Stretching zero-point energy of chlorofluoromethane

Consider the 4 bonds of chlorofluoromethane (SMILES FCCl), leaving out all other motion: 1 is C–Cl (1.792 Å, a = 1.7 Å⁻¹); 2 is C–F (1.353 Å, a = 2.09 Å⁻¹); 3 and 4 are C–H (1.100 Å, a = 1.96 Å⁻¹). With Δrᵢ a bond's extension and aᵢ its Morse parameter, let xᵢ = aᵢΔrᵢ ∈ ℝ, pᵢ = −i∂/∂xᵢ and yᵢ = 1 − exp(−xᵢ). Wilson's kinetic matrix and B3LYP/def2-SVP force constants, rounded and without couplings under 0.4%, give symmetric matrices g and f. In cm⁻¹, H = p·gp + y·fy, with

p·gp = 5.45p₁² + 10p₂² + 69.7(p₃² + p₄²) − 3.6p₁p₂ − 2.8(p₁p₃ + p₁p₄) − 3.9(p₂p₃ + p₂p₄) − 4p₃p₄,
y·fy = 27800y₁² + 36200y₂² + 34900(y₃² + y₄²) + 9300y₁y₂ + 1200(y₁y₃ + y₁y₄) + 2700(y₂y₃ + y₂y₄) + 410y₃y₄.

Bound its lowest eigenvalue E. All claims are about this model, not about experiment.

Bounds, including any figure marked "at least", are rounded outwards (lower ones down, upper ones up); within lower bounds, ε and d·η/2 are rounded up, and the bonds' energies down, while the full N is shrunk slightly. The percentages below come from the printed numbers.

Uncoupled, each bond would be a Morse oscillator with energy √(gᵢᵢfᵢᵢ) − gᵢᵢ/4, in all 387.880 + 599.164 + 2·1542.232 = 4071.508. Since |2gᵢⱼpᵢpⱼ| ≤ ε(gᵢᵢpᵢ² + gⱼⱼpⱼ²) for ε = |gᵢⱼ|/√(gᵢᵢgⱼⱼ), and likewise for f, paying for the cross terms leaves the shares (0.612, 0.608, 0.825, 0.825) of the gᵢᵢ and (0.813, 0.777, 0.936, 0.936) of the fᵢᵢ. So E ≥ 273.72 + 412.01 + 2·1356.17 = 3398.07, and with one quantum in bond 1 the next level is at least 3940.53.

Completing a square with any vector field F(x) gives p·gp ≥ div F − F·g⁻¹F. Take F = N(y − η) for a matrix N with diagonal d, so that div F = Σdᵢ(1 − yᵢ), and put η = f⁻¹d/2. What remains is a quadratic form, and

E ≥ tr N − d·η/2 whenever f − Nᵀg⁻¹N ⪰ 0.

For N = diag(305.8, 516, 1482.8, 1482.8) that matrix has the pivots 9230, 7170, 2020, 4.66, and E ≥ 3787.4 − 32.82. The choice N = √(gf) makes the matrix vanish. Its trace is half the sum of the harmonic frequencies 747.9, 1184.0, 3078.4, 3154.4, which before their rounding is at least 4082.398. It has d = (375.47, 590.28, 1558.32, 1558.32) and η = (0.00482, 0.00590, 0.0219, 0.0219), whose unrounded values give d·η/2 ≤ 36.753. A rounded version that passes the test exactly is N = [375.47, −44.79, −25.84, −25.84; −6.3, 590.27, −26.39, −26.39; −3.83, 6.63, 1558.3, −18.9; −3.83, 6.63, −18.9, 1558.3], which gives 4045.58.

From above, take the product of exp(−bᵢ(1 − mᵢ)xᵢ + bᵢyᵢ), with b = (71.42, 60.17, 22.38, 22.38) and means ⟨y⟩ = m = (0.00505, 0.00603, 0.0219, 0.0219). Its energy is 2018.40 (kinetic) + 2017.92 (variances) + 36.96 (m·fm). Ritz's method multiplies it by polynomials in y. Each distance below is to the best opposite bound, 4045.645 or 4045.739, relative to the anharmonic correction 36.753.

method | bound | distance | time
N diagonal | ≥ 3754.58 | 792% | 20 ms
N full (16 entries) | ≥ 4045.645 | 0.26% | 6 ms
degree 0 (1 function) | ≤ 4073.3 | 75% | 30 ms
degree 2 (15 functions) | ≤ 4046.7 | 2.9% | 30 ms
degree 4 (70 functions) | ≤ 4045.78 | 0.37% | 30 ms
degree 6 (210 functions) | ≤ 4045.740 | 0.26% | 50 ms
degree 8 (495 functions) | ≤ 4045.739 | 0.26% | 40 ms

Temple's inequality cannot start, since 3940.53 is 105 below the trial energy. So 4045.645 ≤ E ≤ 4045.739 for chlorofluoromethane, and the uncoupled value is too high by at least 25.

Forcing some entries of N to zero, and maximizing its trace again, shows what the 4 kinds of pair with the largest |NᵢⱼNⱼᵢ| are worth; the loss is the fall in the lower bound. Couplings are relative to the geometric mean of the diagonal, and the correlation of the y's is the Ritz state's.

pairs | bonds | in g | in f | correlation | loss
(3,4) | C–H, C–H | −0.029 | 0.006 | −0.016 | 36
(1,2) | C–Cl, C–F | −0.244 | 0.147 | −0.193 | 54
(2,3) (2,4) | C–F, C–H | −0.074 | 0.038 | −0.049 | 47
(1,3) (1,4) | C–Cl, C–H | −0.072 | 0.019 | −0.034 | 60

For other masses, recalculate the full N, and the Ritz value at degree 8 with b and m adapted to the new g. A deuteron on bond 3 makes g₃₃ = 37.6 and 3636.87 ≤ E ≤ 3636.98.

Gaps and ratios use the printed bounds unless stated. Intermediate decimals and uncertified values are each rounded from full precision. The final lower bound is that of the full N, kept to eight decimals. The rounded N that is printed proves less.